Pairing of 5 active protons in the orbits above ²⁰⁸Pb: quasi-spin bounds

Above a frozen core, the model keeps four levels (h9/2, f7/2, i13/2, f5/2) at ε = 0, 0.9, 1.6, 2.8 MeV, with room for 5, 4, 7, 3 time-reversed pairs. Of the 5 protons, one in i13/2 stays unpaired (seniority 1), and its fixed energy 1.6 is left out. With p_j pairs in level j, and S₊ = Σ S_j₊ creating a pair in any state,
H = 1.8 p₂ + 3.2 p₃ + 5.6 p₄ − G S₊S₋, G = 0.25 MeV.
Bound the lowest energy E in this sector.

Bounds are rounded outwards (lower ones down, upper ones up), and the terms that go into them to the safe side. Gaps come from the printed numbers, unless stated otherwise.

Blocking leaves Ω = 5, 4, 6, 3 places for 2 pairs. The levels are quasi-spins 5/2, 2, 3, 3/2, with S_j₊S_j₋ = p_j(Ω_j − p_j + 1). The Fermi sea p = (2, 0, 0, 0) gives E ≤ 0 − 0.25·(2·4) = −2. The total quasi-spin is ≤ 9, so its Casimir gives S₊S₋ ≤ 2·17 = 34 and E ≥ 0 − 0.25·34 = −8.5. The state φ that attains 34 fills each level to 1/9, and has energy (1/9)·43.2 − 8.5 ≤ −3.70.

Schur complement. The state φ draws 2 of 18 places without replacement, so its energy variance is (2·16/17)·[168.48/18 − (43.2/18)²] ≤ 6.777. Orthogonal to φ the quasi-spin is ≤ 8, so S₊S₋ ≤ 1·16 and H ≥ 0 − 0.25·16 = −4. The lower root of (−3.7 − E)(−4 − E) = 6.777 gives E ≥ −6.46.

Cooper pairs as bosons. Since p_j ≥ S_j₊S_j₋/Ω_j, Cauchy–Schwarz shows that each pair has at least the energy z, for any z < 0 with G Σ Ω_j/(2ε_j − z) ≤ 1. At z = −2.813 that sum is 0.25·(5/2.813 + 4/4.613 + 6/6.013 + 3/8.413) < 1, so E ≥ 2·(−2.813) ≥ −5.63.

Two-level pieces. Write H as a sum of three pieces, each with one step of the spectrum and a share of G, so that E is at least the sum of their minima. With q pairs above level k, a piece is tridiagonal in q, for two quasi-spins that Perron–Frobenius makes maximal.
k | piece | quasi-spins | q | lowest ≥
1 | 1.8 q − 0.14 S₊S₋ | 5/2, 13/2 | 0 to 2 | −2.754
2 | 1.4 q − 0.0875 S₊S₋ | 9/2, 9/2 | 0 to 2 | −2.090
3 | 2.4 q − 0.0225 S₊S₋ | 15/2, 3/2 | 0 to 2 | −0.647
Piece 1 has diagonal (−1.12, −0.72, 0.24) and off-diagonal −0.14·(√104, √120). Shifted by 2.754, its pivots are 1.63, 0.787, 0.0036 > 0.
Piece 2 has diagonal (−1.4, −0.175, 1.4) and off-diagonal −0.0875·(12, 12). Shifted by 2.090, its pivots are 0.690, 0.317, 0.014 > 0.
Piece 3 has diagonal (−0.63, 1.995, 4.71) and off-diagonal −0.0225·(√84, √60). Shifted by 0.647, its pivots are 0.0170, 0.141, 5.1 > 0.
Summing all three, E ≥ −5.491.

Barta. No off-diagonal element of H is positive, so E is at least the least local energy Hψ/ψ of any ψ > 0. With the amplitude Π x_j^p_j on each placement of the 2 pairs, Hψ/ψ = Σ 2ε_j p_j − G[2 + (Σ p_j/x_j)(Σ (Ω_j − p_j) x_j)]. For x = 1, 0.6097, 0.4677, 0.3343, the five lowest of the 10 fillings p and the highest are
(0, 0, 2, 0): 6.4 − 0.25·(2 + 4.2763·10.3125) ≥ −5.125
(0, 2, 0, 0): 3.6 − 0.25·(2 + 3.2804·10.0285) ≥ −5.125
(2, 0, 0, 0): 0 − 0.25·(2 + 2·9.2479) ≥ −5.124
(0, 0, 0, 2): 11.2 − 0.25·(2 + 5.9827·10.5793) ≥ −5.124
(0, 1, 1, 0): 5 − 0.25·(2 + 3.7783·10.1705) ≥ −5.107
(1, 0, 0, 1): 5.6 − 0.25·(2 + 3.9914·9.9136) ≥ −4.793
So E ≥ −5.125.

The projected BCS state (S₁₊ + 0.61 S₂₊ + 0.46 S₃₊ + 0.33 S₄₊)²|blocked⟩/2! has a squared norm of about 29.8, the t² coefficient of (1 + t)⁵ (1 + 0.3721 t)⁴ (1 + 0.2116 t)⁶ (1 + 0.1089 t)³. It has ⟨p⟩ ≈ 1.19, 0.386, 0.336, 0.0876 and, from unrounded values, Σ 2ε_j⟨p_j⟩ ≤ 2.26005 and ⟨S₊S₋⟩ ≥ 29.25805, so E ≤ 2.26005 − 0.25·29.25805 ≤ −5.0544. Barta's least and greatest local energies Hψ/ψ for a converged ψ > 0 (10 components, 9 ms) give −5.0552 ≤ E ≤ −5.0551, with ⟨p⟩ ≈ 1.19, 0.385, 0.339, 0.0853. That upper bound is a gain of 3.0551 MeV on the sea, of which this projected state misses 0.023%.

The column G = 0.25 gives the gap from each lower bound above to −5.0551, as a share of that gain. The other two use their own gains, and retuned, unrounded bounds.
method | G = 0.0625 | G = 0.25 | G = 1 | time
Casimir | 821% | 113% | 21% | <1 ms
Schur | 948% | 46% | 0.59% | <1 ms
bosons | 88% | 19% | 9.4% | 60 ms
two-level pieces | 69% | 14% | 0.95% | 20 ms
Barta | 17% | 2.3% | 0.10% | 10 ms